Bose–Hubbard model on the two-sublattice square lattice at filling 1

Each site of the infinite two-sublattice square lattice (A and B sites alternate as on a chessboard) holds any number of bosons, n = b†b. An A site (1/2 of all) has 4 neighbours, and a B site has 4 neighbours.
H = −Σ_⟨ij⟩ K_ij + Σ u_i, with K_ij = b_i†b_j + h.c. and u = 6n(n − 1), to which B sites add 2n.
Bound e, the lowest energy per site at mean density ⟨n⟩ = 1.

Bounds and percentage ranges are rounded outwards (lower ends down, upper ends up). Gaps and other percentages come from the printed numbers.

Anderson's bound writes H as a sum of overlapping cluster Hamiltonians h, each at least its lowest level. A chemical potential handles the density: replacing u by v = u − 1.1n shifts e by −1.1. Each h conserves N = Σ n, so small N can be diagonalized (levels at or near the minimum are rounded down, to certified floors). For the tail of large N, h is bounded by a sum of one-site floors, since ±K_ij ≤ n_i + n_j.
A bond, from A to B, has h = −K₁₂ + ¼v₁ + ¼v₂. On |0, 2⟩, |1, 1⟩, |2, 0⟩ it is [3.45, −√2, 0; −√2, −0.05, −√2; 0, −√2, 2.45]. For N = 0…2 the lowest levels are 0, −1.056, −1.0626. For whole n the floor is 1.5n² − 2.775n ≥ 2n − 3.55 on A and 1.5n² − 2.275n ≥ 2n − 2.775 on B, so h ≥ 2N − 6.325, which is at least −0.325 from N = 3 on. So e ≥ 1.1 + 2 × (−1.0626) ≥ −1.026.

For the star of bonds around an A site, let h be 0.65u − 2.85n at the centre, plus the mean of 0.41u − 1.22n − 2.12K over its 4 neighbours. For N = 0…9 the lowest levels are 0, −3.211, −3.895, −4.346, −4.588, −4.5897, −4.201, −3.509, −2.548, −1.313. For whole n the floor is 3.9n² − 8.87n ≥ 1.4n − 6.37 on the centre and 0.615n² − 1.245n ≥ 1.4n − 2.83 on each of 4 tips, so h ≥ 1.4N − 17.69, which is at least −3.69 from N = 10 on.
For the star of bonds around a B site, let h be 0.59u − 3.42n at the centre, plus the mean of 0.35u − 1.79n − 1.88K over its 4 neighbours. For N = 0…10 the lowest levels are 0, −2.643, −3.584, −4.32, −4.874, −5.219, −5.2213, −4.967, −4.485, −3.766, −2.771. For whole n the floor is 3.54n² − 7.66n ≥ 1.2n − 5.32 on the centre and 0.525n² − 1.4425n ≥ 1.2n − 3.2025 on each of 4 tips, so h ≥ 1.2N − 18.13, which is at least −4.93 from N = 11 on.
The stars add up to H with u replaced by u − 4.64n, so e ≥ 4.64 + 1/2 × (−4.5897) + 1/2 × (−5.2213) ≥ −0.266.

Trial states bound e from above. The best Gutzwiller product of one-site states that was found has probabilities P(0), P(1), … ≈ 0.107, 0.725, 0.162, 0.006, <0.001, … with |⟨b⟩| = 0.82 on A, and 0.184, 0.702, 0.111, 0.003, <0.001, … with |⟨b⟩| = 0.79 on B. From its unrounded amplitudes, on-site energy 2.735 and hopping −2.5736 give e ≤ 0.162. Products of clusters of 2 sites, holding 1/4 of the bonds, give 0.129. Those of 4 sites, holding 1/2 of the bonds, give 0.091.

In the table, a cluster's bonds first have equal weights within a class, each with its share of its ends. Then each u, n and bond gets its own weight. The chemical potential is optimized for every entry. Sectors up to the listed N are certified one by one, on symmetric states, which hold the lowest level by Perron–Frobenius. A double star is a bond and every bond that touches it. 'With all neighbours' adds every adjacent site, and all bonds among them. An asterisk means that the tail's floor is reached, so a higher N could do better. Gaps from the reweighted bounds to 0.091 are relative to T = 2.58, the size of the hopping energy in the cluster product.
clusters | sites | N ≤ | states in the largest sector | e ≥ (equal) | e ≥ (reweighted) | gap | seconds
bonds | 2 | 24 | 25 | −1.026 | −1.026 | 43% | 0.06
4-rings | 4 | 8 | 55 | −0.461 | −0.461 | 21% | 0.04
stars | 5, 5 | 11 | 121 | −0.312 | −0.265 | 14% | 0.4
two 4-rings on one bond | 6 | 11 | 2240 | −0.309 | −0.268 | 14% | 0.6
double stars | 8 | 17 | 23028 | −0.228 | −0.173 | 10% | 6
bonds with all neighbours | 8 | 17 | 177210 | −0.220 | −0.212* | 12% | 170

Once averaged over the lattice's symmetries, a state has the same ⟨n⟩, ⟨u⟩ and ⟨K⟩ throughout each class, and reweighting exploits that. The optimum of the equally weighted double stars has these uncertified averages:
part | averages | its best share of the class's u or K
α: 1 B site of degree 4 | ⟨n⟩ = 0.94, ⟨u⟩ = 3.12 | 0.71
β: 1 A site of degree 4 | ⟨n⟩ = 1.06, ⟨u⟩ = 1.96 | 0.74
γ: 3 B sites of degree 1 | ⟨n⟩ = 0.96, ⟨u⟩ = 2.92 | 0.29
δ: 3 A sites of degree 1 | ⟨n⟩ = 1.04, ⟨u⟩ = 1.41 | 0.26
1 bond α–β | ⟨K⟩ = 1.12 | 0.29
3 bonds β–γ | ⟨K⟩ = 1.35 | 0.37
3 bonds α–δ | ⟨K⟩ = 1.32 | 0.34
After reweighting, ⟨u⟩ = 3.09 on B sites, ⟨u⟩ = 1.84 on A sites and ⟨K⟩ = 1.32 on bonds. Leaving the weights of n, of u or of the bonds unoptimized gives −0.190, −0.212 or −0.208. With all weights free, also making equivalent sites agree on every P(n) up to n = 4 adds nothing visible. At the reweighted optimum (−0.173) the 8-site cluster has N = 8. Thus −0.173 ≤ e ≤ 0.091, and the Gutzwiller bound is too high by 2.7% to 13% of T.

With the hopping scaled by s, using reweighted stars:
s | e ≥ | Gutzwiller e ≤ | its largest |⟨b⟩|
1/4 | 0.948 | 1.000 | 0
1/2 | 0.749 | 1.000 | 0
3/4 | 0.339 | 0.726 | 0.69
5/4 | −0.995 | −0.533 | 0.88
3/2 | −1.798 | −1.301 | 0.91
2 | −3.523 | −2.965 | 0.95
As e is concave in s, the true hopping energy at s = 1 is at least (−3.523 − 0.091)/1 = −3.614 and at most (0.091 − 0.749)/0.5 = −1.316.